The Hartree–Fock weight in InF, from energy moments

InF has a bond of 2.01 Å, with z pointing from In to F. Ĥ is the Coulomb Hamiltonian of 10 electrons (20 more are frozen) in 8 orbitals: 5σ² 6σ² 3π⁴ 7σ² of Hartree–Fock (RHF) in def2-TZVP (whose core potential replaces a further 28 electrons, not counted in the labels), and the span of their 3 most occupied MP2 natural virtuals. Its rounded integrals define a finite-basis problem, not the continuum one. Energies are in mEh, with totals counted from E(RHF) = −288.756 Eh. The Fock levels are 5σ −1019, 6σ −574, 3π −535, 7σ −353, 4π 727 and 8σ 807. Percentages are uncertified weights of vectors in excitations i → a of the RHF determinant (only the largest are listed).

ψ is the lowest of 328 ¹A₁ states (in C₂v), with energy E₀. Bound w = |⟨Φ|ψ⟩|², for the RHF determinant Φ, from its Lanczos coefficients a_k (diagonal) and b_k, which encode its energy moments, and a sharp floor under the second level. Bounds are rounded outwards. Widths are taken from the printed bounds; other table entries, intermediate steps and diagnostics use unrounded values.

As exceptions, (V/D)², the share of the variance and the share of the slack come from the printed numbers.

The second ¹A₁ level (97% 3π → 4π), rounded down, is β = 731. A verified Cholesky factorization of Ĥ − β plus a rank-one term proves that only ψ lies below it (this step needs the whole matrix, and is not timed below). So w is Φ's whole weight below 731. These are the heaviest excitations in ψ, each with the norm V and mean energy D of its part of ĤΦ, and the first-order weight (V/D)² (all uncertified):
excitation | coupling V | energy D | (V/D)² | weight in ψ
3π² → 4π² | 292 | 2288 | 0.016 | 0.013
6σ 3π → 4π 8σ | 301 | 2367 | 0.016 | 0.011
6σ² → 8σ² | 143 | 1999 | 0.0051 | 0.0030
3π 7σ → 4π 8σ | 129 | 2037 | 0.0040 | 0.0025
6σ 7σ → 8σ² | 66 | 1875 | 0.0012 | 0.00075

Their V² make up 97% of the variance, b₁² = 473.66². With a₁ = 0, Cantelli's inequality gives w ≥ 731²/(731² + 473.66²) ≈ 0.704. Next, a₂ = 2765.76, so the Ritz values are 1382.88 ∓ √(1382.88² + 473.66²) = −78.87 and 2844.63. As E₀ is below the first, averaging (Ĥ − 2844.63)² in Φ gives w ≤ (473.66² + 2844.63²)/2923.50² ≈ 0.974 (Gauss). For the other side, the pivots of the Lanczos matrix minus β start from d₁ = −731, with d₂ = 2765.76 − 731 + 473.66²/731 = 2341.7. Closing the chain with a* = β + b₂²/d₂ = 731 + 975.50²/2341.7 = 1137.4 makes β an eigenvalue, with the levels −106.5, 731 and 3278.6 (Gauss–Radau) and the lowest eigenvector (1, −0.2248, 0.1763). No spectrum with these moments has less weight below β (Chebyshev–Markov–Stieltjes), so w ≥ 1/(1 + 0.2248² + 0.1763²) ≈ 0.924.

Repeating this for 7 steps (0.6 ms to find a_k and b_k), the lowest levels also enclose E₀ (Lehmann, Ritz). The last column uses the uncertified w = 0.96713:
k | a_k | b_k | d_k | a* | E₀ ≥ | E₀ ≤ | w ≥ | w ≤ | width/(1 − w)
1 | 0 | 474 | −731 | 424 | −307.0 | 0 | 0.704 | 1 | 9.0
2 | 2766 | 976 | 2342 | 1137 | −106.5 | −78.8 | 0.924 | 0.974 | 1.5
3 | 5280 | 1615 | 4143 | 1361 | −86.8 | −83.9 | 0.9622 | 0.9686 | 0.19
4 | 5171 | 2498 | 3810 | 2369 | −85.15 | −84.50 | 0.9661 | 0.9679 | 0.055
5 | 4156 | 1681 | 1787 | 2312 | −84.93 | −84.75 | 0.96677 | 0.96735 | 0.018
6 | 4997 | 1246 | 2685 | 1309 | −84.838 | −84.815 | 0.967095 | 0.967186 | 0.0028
7 | 2637 | 1381 | 1328 | 2167 | −84.8301 | −84.8247 | 0.967125 | 0.967153 | 0.00085

At k = 3, 77% of the slack is in the lower bound, whose spectrum puts 0.0093 at 731. The true second level has no weight, and the heaviest excited levels have 0.014 at 2520 (27% 6σ 3π → 4π 8σ), 0.0048 at 2556 (23% 5σ 3π → 4π 8σ) and 0.0065 at 2580 (31% 3π² 7σ → 4π² 8σ), uncertified. Lowering β to 323 or 78 would leave w ≥ 0.949 or 0.874. Knowing E₀ = −84.83 would give Eckart's w ≥ 731/815.83 ≈ 0.896, and Gordon's w ≤ 1/(1 + (84.83/473.66)²) ≈ 0.969, and then [0.9620, 0.9676] at k = 2, [0.96658, 0.96731] at k = 3 and [0.96697, 0.96717] at k = 4.

Varying In–F, with new orbitals each time:
In–F | b₁ | a₂ | b₂ | β | w ≥ (Cantelli) | w at k = 2 | w later | heaviest excitation
1.70 Å | 446 | 2847 | 966 | 710 | 0.717 | [0.933, 0.978] | [0.9701, 0.9726] at k = 4 | 1.1% 3π² → 4π²
2.01 Å | 474 | 2766 | 976 | 731 | 0.704 | [0.924, 0.974] | [0.9661, 0.9679] at k = 4 | 1.3% 3π² → 4π²
2.40 Å | 491 | 2741 | 989 | 654 | 0.639 | [0.908, 0.971] | [0.9624, 0.9648] at k = 4 | 1.3% 3π² → 4π²
2.70 Å | 501 | 2786 | 992 | 610 | 0.597 | [0.901, 0.971] | [0.9612, 0.9643] at k = 4 | 1.3% 3π² → 4π²
3.20 Å | 518 | 2928 | 989 | 598 | 0.571 | [0.902, 0.972] | [0.9619, 0.9655] at k = 4 | 1.4% 3π 7σ → 8σ 4π

So w falls at each step up to 2.40 Å.